The order of the levels of a one-electron model of Hs³⁺

In the continuum in three dimensions, H = −½∇² + V(r) in atomic units, with V(r) = −(4 + 104/(1 + 5(e^(1.4r) − 1)))/r. The parameters are round model values. A level's label starts with its number of radial nodes plus ℓ + 1. In what order do the bound levels come, as 105 spin-½ particles fill them, and how short a proof does each step have?

Bounds are rounded outwards (lower ones down, upper ones up), and each staircase's heights away from the curve that it bounds, sometimes with an extra margin. Gaps between levels come from the printed numbers.

At a fixed energy ε, w = √r times the radial function obeys w″ = Qw in the variable ln r, with Q = (ℓ + ½)² + 2r²(V − ε). By Sturm's theorem its zeros count the sector's levels below ε, and raising Q can only remove zeros. So a staircase above Q can prove that one level is below ε, and a staircase below Q that the next is above. The table lists consecutive levels from a validated integration, leaving out the deepest, with the running number of states. It then gives the gap to the next level, between the middles of their intervals and relative to the lower one's binding energy, a separating ε, and the fewest steps found for the two staircases, with at most 60 each and round radii.

level | E between | states | gap | ε | steps
5s | −18.08 and −18.07 | 62 | 15% | – | none found
5p | −15.45 and −15.44 | 68 | 31% | −13 | 53 + 32
5d | −10.62 and −10.61 | 78 | 57% | −6 | 14 + 20
5f | −4.616 and −4.615 | 92 | 3.1% | – | none found
6s | −4.471 and −4.470 | 94 | 21% | – | none found
6p | −3.545 and −3.544 | 100 | 43% | −2.5 | 30 + 38
6d | −2.028 and −2.027 | 110 | 36% | −1.7 | 51 + 42
7s | −1.306 and −1.305 | 112 | 19% | – | none found
7p | −1.052 and −1.051 | 118 | 34% | −0.8 | 25 + 26
6f | −0.6929 and −0.6928 | 132 | – | – | –
In this model the 105 particles leave five places free in 6d.

One of these pairs of staircases is written out below. On a step of height ±k², let a be k times its length in ln r. Then y = w′/w becomes k(y + k tanh a)/(k + y tanh a) for +k², and k(y − k tan a)/(k + y tan a) for −k². A finite first step starts w at y = k, and the last step adds a zero if it's entered with y < −k. A wall is an infinitely high step, which starts w at zero or ends the count. Each row gives the radius where a step ends, its height (proved in interval arithmetic), a, the new y and the zeros so far. The proof itself uses unrounded a and y.

For 5d < −6, Q = 6.25 − 8r + 12r² − 208r/(5e^(1.4r) − 4), and a staircase above Q must give at least three zeros:
r | height | a | y | zeros
0.0275 | 6.3 | – | 2.510 | 0
0.044 | 1.3 | 0.5359 | 1.476 | 0
0.059 | −1 | 0.2933 | 0.8121 | 0
0.074 | −2.7 | 0.3722 | 0.1430 | 0
0.092 | −4.2 | 0.4462 | −0.8103 | 0
0.175 | −5.7 | 1.535 | 7.956 | 1
0.22 | −10 | 0.7237 | 1.602 | 1
0.56 | −11.2 | 3.127 | 1.663 | 2
0.67 | −9.6 | 0.5557 | −0.1958 | 2
0.79 | −7.3 | 0.4451 | −1.538 | 2
0.94 | −4 | 0.3477 | −3.137 | 2
1.15 | 1.6 | 0.2551 | −7.408 | 2
1.8 | 24.3 | 2.209 | 5.560 | 3
∞ | wall | – | – | 3

For 5f > −6, Q = 12.25 − 8r + 12r² − 208r/(5e^(1.4r) − 4), and a staircase below Q must give at most one zero:
r | height | a | y | zeros
0.059 | 3.24 | – | 1.800 | 0
0.078 | 1.41 | 0.3315 | 1.468 | 0
0.094 | 0.12 | 0.06464 | 1.170 | 0
0.11 | −0.98 | 0.1556 | 0.8562 | 0
0.125 | −1.86 | 0.1743 | 0.5547 | 0
0.14 | −2.62 | 0.1834 | 0.2392 | 0
0.155 | −3.28 | 0.1843 | −0.09616 | 0
0.175 | −4.03 | 0.2436 | −0.6023 | 0
0.2 | −4.78 | 0.2919 | −1.373 | 0
0.235 | −5.55 | 0.3799 | −3.016 | 0
0.5 | −6.59 | 1.938 | 0.9017 | 1
0.57 | −5.89 | 0.3180 | 0.09165 | 1
0.64 | −5.1 | 0.2616 | −0.5074 | 1
0.71 | −4.1 | 0.2102 | −0.9924 | 1
0.78 | −2.91 | 0.1604 | −1.400 | 1
0.86 | −1.58 | 0.1227 | −1.803 | 1
0.96 | 0.12 | 0.03811 | −2.232 | 1
1.1 | 2.46 | 0.2135 | −2.715 | 1
1.35 | 6.12 | 0.5066 | −3.201 | 1
∞ | 13.66 | – | k ≈ 3.696 | 1